Closed-walk bounds for the Kitaev model on the bond-decorated hyperhoneycomb lattice, K = (3, 2)

Spins 1/2, with their three Pauli matrices Γ, sit on the infinite hyperhoneycomb lattice with an extra site on every bond. Its 3D cell has ten sites (A1 to A4, B1, B2, C1 to C4), and C1(0,−1,0) is C1 shifted by (0,−1,0) cells. Each cell's twelve bonds form two symmetry classes:
class 1, K₁ = 3: A1–B1, A2–B2, A3–B1, A4–B2 (making three-site paths)
class 2, K₂ = 2: A1–C1, A1–C2, A2–C1(0,−1,0), A2–C2, A3–C3(0,0,1), A3–C4(−1,0,1), A4–C3, A4–C4 (making chains)
A site uses a different Γ for each of its bonds in H = Σ K ΓᵢΓⱼ. Bound the ground-state energy per site, e, without assuming a flux sector.

Bounds are rounded outwards (lower ones down, upper ones up). Gaps come from the printed bounds.

Kitaev's mapping turns H into free Majorana fermions with conserved bond signs uᵢⱼ = −uⱼᵢ = ±1. For the best signs, e = −⟨|ε|⟩/2, averaged over the eigenvalues ε of Mᵢⱼ = iKuᵢⱼ. Row sums show |ε| ≤ 7. The moments μₙ = ⟨εⁿ⟩ count closed walks, and odd loops cancel against their reverses. Let w₁ be the mean product of iu around these loops, from −1 (π flux) to 1:
w₁: A1–B1–A3–C3(0,0,1)–A4(0,0,1)–C4(0,0,1)–A3(1,0,0)–B1(1,0,0)–A1(1,0,0)–C2(1,0,0)–A2(1,0,0)–B2(1,0,0)–A4(1,0,0)–C3(1,0,0)–A3(1,0,−1)–C4–A4–B2–A2–C2, four 20-site loops a cell
With ΣK² = 17 at A1, 18 at B1 and 8 at C1,
  μ₂ = 68/5
  μ₄ = 1608/5
  μ₆ = 42704/5
  μ₈ = 1191712/5
  μ₁₀ = 34164288/5
  μ₁₂ = 996998784/5
  μ₁₄ = 29484403968/5
  μ₁₆ = 881294823936/5
  μ₁₈ = 26576687707136/5
  μ₂₀ = 807504996763648/5 + 429981696w₁

Per cell, M maps the amplitudes of six B and C sites onto only four A sites, so 1/5 of the modes are zero in every sector. Leaving those out makes μ₀ = 4/5. Cauchy–Schwarz gives e ≥ −√(μ₀μ₂)/2 ≥ −1.6493. An even polynomial that touches t = |ε| from above at 3 and 5 uses more:
  17775 + 3811t² − 83t⁴ + t⁶ − 15360t = (t − 3)²(t − 5)²(79 + 16t + t²) ≥ 0.
Averaging gives 15360⟨|ε|⟩ ≤ 239488/5 for any flux. So e ≥ −1871/1200 > −1.5592.

For a trial sector, take u = 1 along each bond as listed, but −1 on A1–C1 and A3(0,0,1)–C4(−1,0,2), repeated by (1,1,0), (1,0,−1) and (1,−1,0). Then w₁ = −1, and this sector has μ₄ = 1608/5 and μ₆ = 42704/5. Hölder's inequality gives e ≤ −√(μ₂³/μ₄)/2 ≤ −1.3983, and polynomials under |ε| of degree 8, 12, 16, 20 and 32 give −1.5059, −1.5295, −1.5383, −1.5419 and −1.5442. An uncertified band sum is −1.5443.

Any even polynomial above |ε| on [0, 7] bounds e from below once every loop is given its worst flux. A linear program picks one of each degree, and Sturm's theorem checks it. The last two columns describe the uncertified optimum.
degree | loop types | e ≥ | relative gap to −1.5442 | touches at t | w₁
2 | 0 | −1.6493 | 6.8% | 4.1 | –
4 | 0 | −1.6004 | 3.6% | 3.7, 7.0 | –
6 | 0 | −1.5561 | 0.77% | 2.5, 5.3 | –
8 | 0 | −1.5527 | 0.55% | 2.4, 5.1, 7.0 | –
10 | 0 | −1.5476 | 0.22% | 2.1, 4.1, 5.5 | –
12 | 0 | −1.5468 | 0.17% | 2.0, 3.9, 5.4, 7.0 | –
14 | 0 | −1.5451 | 0.058% | 1.7, 3.2, 4.9, 5.6 | –
16 | 0 | −1.5449 | 0.045% | 1.6, 3.1, 4.8, 5.6, 7.0 | –
18 | 0 | −1.5446 | 0.026% | 1.5, 2.8, 4.1, 5.1, 5.6 | –
20 | 1 | −1.5445 | 0.019% | 1.5, 2.8, 4.0, 5.1, 5.6, 7.0 | −1

The best lower bound is the table's entry for degree 20, from a separate polynomial that isn't printed. So −1.5445 ≤ e ≤ −1.5442.